Zero-energy scattering off a soft barrier

(a) In three dimensions H = −∇² + V (ħ²/2m = 1), with V = 6/r + 6 for r < 1 and V = 0 beyond. The regular zero-energy solution with ℓ = 2 has the radial part r²(1 − a/r⁵) outside. Enclose a.
(b) As in (a), with V = 6/r + 12 in place of 6/r + 6.

Bounds are rounded outwards (lower ones down, upper ones up). Gaps and percentages come from the rounded numbers as printed.

(a) Write that part as r²f. Then f + Kf = 1, where K takes each rⁿ in Vf to ((n + 7)/5 − rⁿ⁺²)/((n + 2)(n + 7)). K is positive for the product (f, g) = (1/5)∫Vfg r⁶dr, and a = (1, (1 + K)⁻¹1). The Born terms are mₖ = (1, Kᵏ1).

m₀ = (1, 1) = 1/5 + 6/35 = 13/35. As K ≥ 0, a ≤ 13/35 < 0.3715.

K1 = 9/5 − r − 3r²/7, so m₁ = (1, K1) = 9/25 + 24/175 − 3/14 − 2/35 = 79/350. Schwinger's a ≥ 2(1, g) − (g, (1 + K)g) with constant g gives a ≥ m₀²/(m₀ + m₁) = (13/35)²/(209/350) = 338/1463 > 0.2310.

m₂ = (K1, K1) = 81/125 − 54/875 − 87/140 + 22/525 + 153/1225 + 54/2695 = 2503/16500. The same step on m₀ − a = (1, K(1 + K)⁻¹1) gives a ≤ m₀ − m₁²/(m₁ + m₂) = 13/35 − (79/350)²/(43591/115500) < 0.2365.

So 0.2310 ≤ a ≤ 0.2365, a gap of 2.3% of a itself. Numerically (uncertified) a ≈ 0.23551. On the same scale the lower bound misses it by 1.9%, and the upper bounds 0.3715 and 0.2365 by 58% and 0.42%. The partial sums of the Born series Σ(−1)ᵏmₖ are 0.371, 0.146 and 0.297.

(b) m₀ = (1, 1) = 1/5 + 12/35 = 19/35. As K ≥ 0, a ≤ 19/35 < 0.5429.

K1 = 12/5 − r − 6r²/7, so m₁ = (1, K1) = 12/25 + 114/175 − 3/7 − 8/35 = 83/175. Schwinger's a ≥ 2(1, g) − (g, (1 + K)g) with constant g gives a ≥ m₀²/(m₀ + m₁) = (19/35)²/(178/175) = 361/1246 > 0.2897.

m₂ = (K1, K1) = 144/125 + 144/125 − 267/140 − 316/525 + 612/1225 + 432/2695 = 367739/808500. The same step on m₀ − a = (1, K(1 + K)⁻¹1) gives a ≤ m₀ − m₁²/(m₁ + m₂) = 19/35 − (83/175)²/(751199/808500) < 0.3008.

So 0.2897 ≤ a ≤ 0.3008, a gap of 3.7% of a itself. Numerically (uncertified) a ≈ 0.29837. On the same scale the lower bound misses it by 2.9%, and the upper bounds 0.5429 and 0.3008 by 82% and 0.81%. The partial sums of the Born series Σ(−1)ᵏmₖ are 0.543, 0.0686 and 0.523.